The best order of 6 unequal parallel dipoles in a linear harmonic trap

6 classical particles move on the x axis: 3 of kind A (moment q = 2, trap energy x²), 2 of kind B (moment q = 4, trap energy 2x²) and 1 of kind C (moment q = 9, trap energy 4.5x²). A pair at distance r adds qq′/r³. Find the order in the ground state, and enclose its energy E₀.

Bounds, including the cost of other orders, are rounded outwards (lower ones down, upper ones up), and the closest rival's energy down and its slack up. Percentages come from the printed bounds.

Clusters first. Write each trap energy as kx²/2. The k total 23, so Lagrange's identity bounds the trap energy below by Σ_pairs kk′r²/46, and each pair can be minimized alone.
pair | number | energy | best r | minimum
AA | 3 | (2/23)r² + 4/r³ | 2.332 | 0.7883
AB | 6 | (4/23)r² + 8/r³ | 2.332 | 1.5766
AC | 3 | (9/23)r² + 18/r³ | 2.332 | 3.5473
BB | 1 | (8/23)r² + 16/r³ | 2.332 | 3.1532
BC | 2 | (18/23)r² + 36/r³ | 2.332 | 7.0947
So E₀ ≥ 39.80. The sum of a triple's three such pair energies has the minimum (certified as below) AAA 3.123 (×1), ABA 4.839 (×6), ACA 8.895 (×3), ABB 7.955 (×3), ACB 14.145 (×6), BCB 21.011 (×1). Each pair lies in 4 triples, and dividing the total by 4 gives E₀ ≥ 47.14. The 15 clusters of 4, divided by 6, give 56.12. The 6 clusters of 5, divided by 4, give 63.76.

In a fixed order each pair energy is convex in x′ − x, so it lies above its tangent at trial positions, a constant force 3qq′/r⁴. The particles then decouple. With G the net force on one from the others, minimizing kx²/2 − Gx gives E ≥ E_trial − Σ (kx − G)²/(2k) for that whole order. Take AABCBA at −3.69, −2.52, −1.3, 0.32, 1.99, 3.4. For each later particle, a row gives the distance, the pair energy and the force on that particle.
A₁ | 1.17, 2.497, 6.404 | 2.39, 0.586, 0.736 | 4.01, 0.279, 0.209 | 5.68, 0.044, 0.023 | 7.09, 0.011, 0.005
A₂ | 1.22, 4.406, 10.834 | 2.84, 0.786, 0.83 | 4.51, 0.087, 0.058 | 5.92, 0.019, 0.01
B₃ | 1.62, 8.468, 15.681 | 3.29, 0.449, 0.41 | 4.7, 0.077, 0.049
C₄ | 1.67, 7.73, 13.885 | 3.08, 0.616, 0.6
B₅ | 1.41, 2.854, 6.072
particle | G | kx | slack
A₁ | −7.377 | −7.38 | 2.3×10⁻⁶
A₂ | −5.328 | −5.04 | 0.021
B₃ | −4.57 | −5.2 | 0.050
C₄ | 2.235 | 2.88 | 0.023
B₅ | 8.304 | 7.96 | 0.015
A₆ | 6.736 | 6.8 | 0.0010
The rows' pair energies sum to 3.417 + 5.298 + 8.994 + 8.346 + 2.854, and the trap adds 43.288. The minimum for AABCBA is therefore in [72.08, 72.20].

trial for AABCBA | lower | upper | gap/E₀
equal spacing 1.4 from −3.8, matched to the equilibrium | −1 | 77 | 108%
equilibrium rounded to 0.1 | 71.1 | 72.3 | 1.7%
equilibrium rounded to 0.01 | 72.08 | 72.20 | 0.17%
equilibrium rounded to 0.001 | 72.19172 | 72.19248 | 0.0011%
Measured from the final upper bound, the cluster bounds leave 45%, 35%, 22% and 12%.

The closest rival, AACBBA, taken at −3.51, −2.32, −0.8, 0.79, 2.16, 3.54, has the unbalanced forces −0.063, 0.181, −0.14, 0.019, −0.142, 0.124, so it can't go below its energy less its slack, 72.843 − 0.017 = 72.826. Certifying all 30 orders (up to reflection) at their equilibria, in interval arithmetic, took 0.05 s. The table has the lowest 14 and the highest two.
rank | order | spacings | E, at least
1 | AABCBA | 1.17, 1.23, 1.61, 1.68, 1.41 | 72.19245
2 | AACBBA | 1.19, 1.52, 1.59, 1.37, 1.39 | 72.842
3 | ABACBA | 1.38, 1.17, 1.38, 1.67, 1.40 | 73.47
4 | AABCAB | 1.17, 1.22, 1.61, 1.43, 1.26 | 74.62
5 | AAACBB | 1.16, 1.04, 1.41, 1.62, 1.47 | 74.90
6 | AABBCA | 1.16, 1.21, 1.31, 1.58, 1.73 | 75.56
7 | AACBAB | 1.19, 1.51, 1.58, 1.16, 1.23 | 75.74
8 | ABACAB | 1.38, 1.17, 1.38, 1.43, 1.25 | 75.93
9 | AACABB | 1.19, 1.51, 1.36, 1.13, 1.44 | 76.48
10 | ABCAAB | 1.40, 1.67, 1.36, 0.98, 1.22 | 76.63
11 | AAABCB | 1.14, 1.02, 1.14, 1.57, 1.79 | 76.88
12 | AABACB | 1.15, 1.20, 1.12, 1.35, 1.79 | 77.25
13 | ABABCA | 1.36, 1.15, 1.11, 1.57, 1.72 | 77.33
14 | ABBACA | 1.37, 1.34, 1.11, 1.35, 1.72 | 77.40
29 | BAAABC | 1.18, 0.94, 0.91, 1.07, 1.57 | 89.85
30 | BBAAAC | 1.41, 1.08, 0.90, 0.91, 1.33 | 91.23
The first equilibrium's energy is at most 72.19246. So 72.19245 ≤ E₀ ≤ 72.19246, and the ground state is AABCBA. Any inequivalent order costs at least 0.64 more, about 0.89% of E₀.